Magnetization curves of an Ising model on the three-layer bcc(100) film, with J₁, J₂ and J₂′

The infinite three-layer bcc(100) film consists of the integer points (x, y, z) with x ≡ y ≡ z mod 2 and z = 0, 2 (type A) or 1 (type B), with metric R² = x² + y² + z². Each site has a spin σ = ±1, and H = Σ J σᵢσⱼ, counting each pair once, with couplings labelled by symmetry class.

class | R² | example | pairs per site
1 | 3 | (0,0,0) to (1,1,1), A–B | 8/3
2 | 4 | (0,0,0) to (2,0,0), A–A, Δz = 0 | 4/3
2′ | 4 | (−1,1,1) to (1,1,1), B–B | 2/3

Bound the least energy per site E₀ at each magnetization M from 0 to 1, for (J₁, J₂, J₂′) = (4, −1, 2), (10, 3, −2) and (20, 22, −19).

With spatial averages M = ⟨σ⟩ and C = ⟨σᵢσⱼ⟩, the energy per site is E = (8/3)J₁C₁ + (4/3)J₂C₂ + (2/3)J₂′C₂′. An inequality that holds in every state of a small cluster can be averaged over all the cluster's symmetry images. That makes it a linear constraint on these moments in any configuration, periodic or not. Below, a, b, c, … are the values on a cluster's sites, in order, and brackets give the classes of their pairs. Coexisting domains of two structures attain the chord between their points (M, E). Kanamori's method proves a chord to be E₀ by writing E minus the chord as a sum of nonnegative terms. Overall M = (2M_A + M_B)/3.

For (4, −1, 2), E = (32/3)C₁ − (4/3)C₂ + (4/3)C₂′. A search of periodic cells suggests these structures, with moments (M_A, M_B, C₁, C₂, C₂′):
I: σ = −1 on type A and σ = +1 on type B; (−1, 1, −1, 1, 1); M = −1/3, E = −32/3
II: σ = +1 on type A and σ = −1 on type B; (1, −1, −1, 1, 1); M = 1/3, E = −32/3
III: σ = −1 only where x + y + z ≡ 1 mod 4 (6-site cell); (1, 0, 0, 1, −1); M = 2/3, E = −8/3
IV: σ = +1 everywhere; (1, 1, 1, 1, 1); M = 1, E = 32/3

On the triangle a (0,0,0), b (−1,1,1), c (1,1,1) [types ABB; ab, ac in class 1; bc in 2′], ⟨(a+b+c)²⟩ = 3 + 4C₁ + 2C₂′ ≥ 1, as the sum is odd, so L₁ = 1 + 2C₁ + C₂′ ≥ 0.
Chord I–II is exact, as E + 32/3 = (4/3)L₁ + 8(1 + C₁) + (4/3)(1 − C₂) ≥ 0.
On (0,0,0), (1,1,1) [types AB; in class 1], L₂ = ⟨(1−a)(1−b)⟩ = 1 − M_A − M_B + C₁ ≥ 0.
Chord II–III is exact, as E − (24M − 56/3) = (4/3)L₁ + 8L₂ + 8(1 − M_A) + (4/3)(1 − C₂) ≥ 0.
On (−1,1,1), (1,1,1) [types BB; in class 2′], L₃ = ⟨(1−a)(1−b)⟩ = 1 − 2M_B + C₂′ ≥ 0.
Chord III–IV is exact, as E − (40M − 88/3) = (32/3)L₂ + (4/3)L₃ + 16(1 − M_A) + (4/3)(1 − C₂) ≥ 0.

So in a field, with energy E − hM, M = 1/3 for 0 < h < 24, M = 2/3 for 24 < h < 40 and M = 1 for h > 40. A linear program at fixed M also bounds E₀, starting from the range that the one-site moments leave each term alone (Fréchet's inequalities). At the M of II and III these already give E₀ ≥ −32/3 and −8/3, which they attain. The L add nothing there.

For (10, 3, −2), E = (80/3)C₁ + 4C₂ − (4/3)C₂′. The candidates are:
I: M = −1/3, E = −24
II: M = 1/3, E = −24
IV: M = 1, E = 88/3

On the triangle a (0,0,0), b (2,0,0), c (1,1,1) [types AAB; ac, bc in 1; ab in 2], (a+b+c)² ≥ 1 gives L₄ = 1 + 2C₁ + C₂ ≥ 0.
Chord I–II is exact, as E + 24 = 4L₄ + (56/3)(1 + C₁) + (4/3)(1 − C₂′) ≥ 0.
On (0,0,0), (2,0,0) [types AA; in class 2], L₅ = ⟨(1−a)(1−b)⟩ = 1 − 2M_A + C₂ ≥ 0.
Chord II–IV is exact, as E − (80M − 152/3) = (80/3)L₂ + 4L₅ + (56/3)(1 − M_A) + (4/3)(1 − C₂′) ≥ 0.
So M = 1/3 for 0 < h < 80 and M = 1 for h > 80.

For (20, 22, −19), E = (160/3)C₁ + (88/3)C₂ − (38/3)C₂′. The candidates are:
V: σ = +1 only where 2x + 2y + z ≡ 0, 2 mod 8 (6-site cell); (0, −1, 0, −1, 1); M = −1/3, E = −42
VI: σ = −1 only where 2x + 2y + z ≡ 0, 2 mod 8 (6-site cell); (0, 1, 0, −1, 1); M = 1/3, E = −42
IV: M = 1, E = 70

Chord V–VI is exact, as E + 42 = (80/3)L₄ + (8/3)(1 + C₂) + (38/3)(1 − C₂′) ≥ 0.
Chord VI–IV is exact, as E − (168M − 98) = (160/3)L₂ + (88/3)L₅ + (8/3)(1 − M_B) + (38/3)(1 − C₂′) ≥ 0.
So M = 1/3 for 0 < h < 168 and M = 1 for h > 168.

The searches whose results were kept took under 0.01 s, with candidate clusters and inequalities already listed.